Free energy of the spin-½ XY ferromagnet on the bilayer triangular lattice with two types of bond at T = 4

The infinite bilayer triangular lattice has sites A and B in each cell (x,y). With a bare letter meaning cell 0, the bonds of type 1 are the translates of A–A(1,0), A–A(0,1), A–B, B–B(1,0) and B–B(0,1); those of type 2 are the translates of A–A(1,−1) and B–B(1,−1). Each site has Pauli matrices X, Y, Z, and H is the sum of −XᵢXⱼ − YᵢYⱼ over bonds of type 1 and −(1/2) XᵢXⱼ − (1/2) YᵢYⱼ over bonds of type 2. Bound f = −T ln tr e^(−H/T) per site.

Bounds are rounded outwards (lower ones down, upper ones up). Gaps and their scale Δ come from the printed numbers, and Δ is rounded up.

Cover the lattice with copies of a tile of N sites. The product of their Gibbs states gives Nf ≤ −T ln tr e^(−H_tile/T) + ⟨cut bonds⟩ (Gibbs–Bogoliubov). For a lower bound, put bonds related by H's symmetries in one class, and divide each coupling in the tile by the share of its class that the tiles keep. H is then the mean of that tiling's symmetric images, and as f is concave in H, Nf is at least the scaled tile's free energy.

The tile 1 = A, 2 = B has these levels, with Sᶻ = ΣZᵢ/2.
Sᶻ = 0: on ↑↓, ↓↑, [0, −2; −2, 0] gives −2, 2
Sᶻ = ±1: 0
The trace is e^(1/2) + 2 + e^(−1/2) ≈ 4.2553, and the cut bonds average zero, so f ≤ −2.8963. It lacks a class of bond, and so gives no lower bound.

The tile 1 = A(0,−1), 2 = B(0,−1), 3 = A, 4 = B, repeated by (1,0) and (0,2), has these levels.
Sᶻ = 0: on ↑↑↓↓, ↑↓↑↓, ↑↓↓↑, ↓↑↑↓, ↓↑↓↑, ↓↓↑↑, [0, 0, −2, −2, 0, 0; 0, 0, −2, −2, 0, 0; −2, −2, 0, 0, −2, −2; −2, −2, 0, 0, −2, −2; 0, 0, −2, −2, 0, 0; 0, 0, −2, −2, 0, 0] gives −4√2, 0 (×4), 4√2
Sᶻ = ±1: on ↑↑↑↓, ↑↑↓↑, ↑↓↑↑, ↓↑↑↑, [0, −2, −2, 0; −2, 0, 0, −2; −2, 0, 0, −2; 0, −2, −2, 0] gives −4, 0 (×2), 4
Sᶻ = ±2: 0
The trace is e^(1.414) + 2e^(1) + 10 + 2e^(−1) + e^(−1.41) ≈ 20.53, so f ≤ −3.0218.

These are the bounds from the tiles found to keep the most squared coupling, with times that leave out that search.
N | bonds kept | f ≥ | f ≤ | time
2 | 1 of 7 | – | −2.8963 | <0.01 s
4 | 4 of 14 | – | −3.0218 | <0.01 s
6 | 9 of 21 | −4.6004 | −3.1031 | 0.01 s
8 | 14 of 28 | −4.3257 | −3.1951 | 0.05 s
10 | 19 of 35 | −4.2144 | −3.2092 | 0.1 s
12 | 24 of 42 | −4.1355 | −3.2526 | 2 s

Now order the sites by y, then x, then letter. Give each a shield, a few earlier sites, and let h be its bonds to earlier sites. By strong subadditivity, f is at least the mean over sites of ⟨h⟩ − T[S(site and shield) − S(shield)]. Each term alone is at least −T ln λmax(R), where R is e^(−h/T) traced over the site.
A has the earlier neighbours A(−1,0), A(1,−1), A(0,−1), and R has eigenvalues 2.031 (×2), 2.196 (×2), 2.295 (×2), 2.657 (×2). Its shield then grows by B(−1,0), B(0,−1), B(1,−1).
B has the earlier neighbours A, B(−1,0), B(1,−1), B(0,−1), and R has eigenvalues 2.032 (×2), 2.160 (×4), 2.289 (×2), 2.344 (×2), 2.435 (×2), 2.694, 3.074 (×2), 3.273. Its shield then grows by B(2,−1), A(1,−1).
So −2 ln(2.657 × 3.273) gives f ≥ −4.33. The Markov entropy decomposition instead minimizes that mean over density matrices that agree wherever their images under H's symmetries overlap, with shields grown to k sites. Its gap to the best tiling's f ≤ −3.2526 is given relative to Δ = 0.953, the most that the best lower bound lets f lie below −T ln 2.
k | unknown averages | f ≥ | gap/Δ | time
3 | 62 | −3.9414 | 72% | 0.3 s
4 | 97 | −3.8520 | 63% | 0.3 s
5 | 432 | −3.7802 | 55% | 2 s
6 | 1404 | −3.7254 | 50% | 26 s

These are some uncertified averages in the density matrices that attain those bounds, with a dash where none of them holds the sites.
average | k = 3 | k = 4 | k = 6
⟨XX⟩ on A, A(1,0) | 0.391 | 0.386 | 0.373
⟨XX⟩ on A, B | 0.412 | 0.389 | 0.360
⟨XX⟩ on A, A(1,−1) | 0.380 | 0.379 | 0.339
⟨XX⟩ on A, B(−1,0) | 0.502 | 0.358 | 0.280
⟨XX⟩ on A(−1,0), A(1,−1) | 0.571 | 0.522 | 0.359
⟨XX⟩ on A(1,−1), B(−1,0) | – | 0.484 | 0.425
⟨XX⟩ on A(0,−1), B(−1,0) | 0.506 | 0.498 | 0.285

With translations as the only lattice symmetry, k = 4 gives −3.8966. For comparison, the high-temperature series −T ln 2 − (11/4)T⁻¹ − 2T⁻² − (61/96)T⁻³ is no bound. It is set beside the bounds on f here.
T | k = 4 ≥ | tiles ≤ | series
16 | −11.306 | −11.202 | −11.270
8 | −6.017 | −5.774 | −5.921
4 | −3.852 | −3.252 | −3.595
2 | −3.416 | −2.353 | −3.341
1 | −3.452 | −2.168 | −6.079